A moment hierarchy for spins 1 on a ring of 5 linked triangles

All 15 sites have spin s = 1. H = Σ J Sᵢ·Sⱼ over 20 bonds:
J = 1 on the path 1–2–…–15, 1–3, 1–15, 4–6, 7–9, 10–12, 13–15
It has 1.4×10⁷ states and 10 site symmetries. Enclose its ground-state energy E₀.

Bounds are rounded outwards (lower ones down, upper ones up). Gaps and percentages come from the printed bounds.

Luttinger–Tisza. As a matrix, J + diag(μ) ⪰ 0 for μ = 2 on {1,3,4,6,7,9,10,12,13,15} and 1 on {2,5,8,11,14}. Then H + ½Σ μSᵢ² is a sum of squares, and E₀ ≥ −½Σ μ s(s+1) = −½(10×2×2 + 5×1×2) ≥ −25.000. With s² instead, unentangled states have ⟨H⟩ ≥ −12.500.

Or split H into solvable pieces and their symmetry images, and add up the minima. S(A) sums the spins on the sites A:
  0.5 S(1,2,3)² ≥ 0; likewise S(4,5,6)², S(7,8,9)², S(10,11,12)² and S(13,14,15)²
  S₁·S₁₅ ≥ −1×(1 + 1) = −2; likewise S₃·S₄, S₆·S₇, S₉·S₁₀ and S₁₂·S₁₃
Subtract the squares' s(s+1) terms, 7.5×2 = 15. So E₀ ≥ −5×2 − 15 = −25.

Singlets on 1–15, 3–4, 5–6, 7–8, 9–10, 11–12, 13–14 give E₀ ≤ −7×2 = −14.

Matrix-product states of spin 0 keeping 10, 30 and 100 multiplets (1 s) certify E₀ ≤ −18.668, −18.704 and −18.705. From below, minimize ⟨H⟩ over moments that obey ⟨O†O⟩ ≥ 0 for O in a growing span of operators, and two commutator conditions that any ground state meets. Quadratics are Sᵢ·Sⱼ, Sᵢ×Sⱼ and the symmetric traceless tensors SᵢᵃSⱼᵇ (also with i = j). Gaps are relative to the best trial energy, −18.705:
  the identity and the 15 spins, which is Luttinger–Tisza with the best μ (14 moments, <0.1 s): E₀ ≥ −25.000, gap 34%
  + quadratics on the 20 bonds (117 moments, 0.1 s): E₀ ≥ −19.647, gap 5.0%
  + quadratics on 40 pairs within distance 2 (275 moments, 0.2 s): E₀ ≥ −19.413, gap 3.8%
  + quadratics on all 105 pairs (609 moments, 1 s): E₀ ≥ −19.290, gap 3.1%
  + ⟨[H, Sᵢ·Sⱼ×Sₖ]⟩ = 0 (609 moments, 0.9 s): E₀ ≥ −19.270, gap 3.0%
  + ⟨[O†, [H, O]]⟩ ≥ 0 (609 moments, 3 s): E₀ ≥ −19.167, gap 2.5%
  + Sᵢ(Sⱼ·Sₖ) and Sᵢ·Sⱼ×Sₖ on connected sites (1266 moments, 4 s): E₀ ≥ −18.856, gap 0.81%
So −1.2571 ≤ E₀/15 ≤ −1.2470. Entanglement gains at least −12.5 + 18.705 = 6.205, and the enclosure's width, 0.151, is 2.4% of that.

The quadratics gain 5.71 in reaching −19.290. That bound falls to −19.485 (3% of the gain lost) without Sᵢ·Sⱼ, falls to −22.019 (48% of the gain lost) without Sᵢ×Sⱼ and falls to −19.341 (under 1% of the gain lost) without the tensors.

Uncertified mean ⟨Sᵢ·Sⱼ⟩ in the last relaxation (trial state in brackets), for 75 of the 105 pairs:
  distance 1: −1.077 (−1.100) on 10 pairs like 1–2, −0.218 (−0.117) on 5 pairs like 1–3, −1.400 (−1.424) on 5 pairs like 1–15
  distance 2: 0.234 (0.192) on 10 pairs like 1–4, 0.497 (0.491) on 10 pairs like 1–14
  distance 3: −0.036 (0.076) on 10 pairs like 1–5, −0.154 (−0.195) on 5 pairs like 1–6
  distance 4: 0.152 (0.177) on 10 pairs like 1–7
  distance 5: 0.005 (−0.009) on 10 pairs like 1–8
The pieces' gap of 34% arises as the trial state's unrounded correlations give 0.5 S(1,2,3)² ≈ 0.68 against 0 and S₁·S₁₅ ≈ −1.42 against −2.

With ⟨H⟩ at most the trial energy, quadratics and commutators certify that in any ground state ⟨Sᵢ·Sⱼ⟩, averaged over the 5 pairs like 1–3, is in [−0.934, 0.259], which leaves its sign open. Likewise S(S+1) ≤ 4.9, so the total spin is at most 1.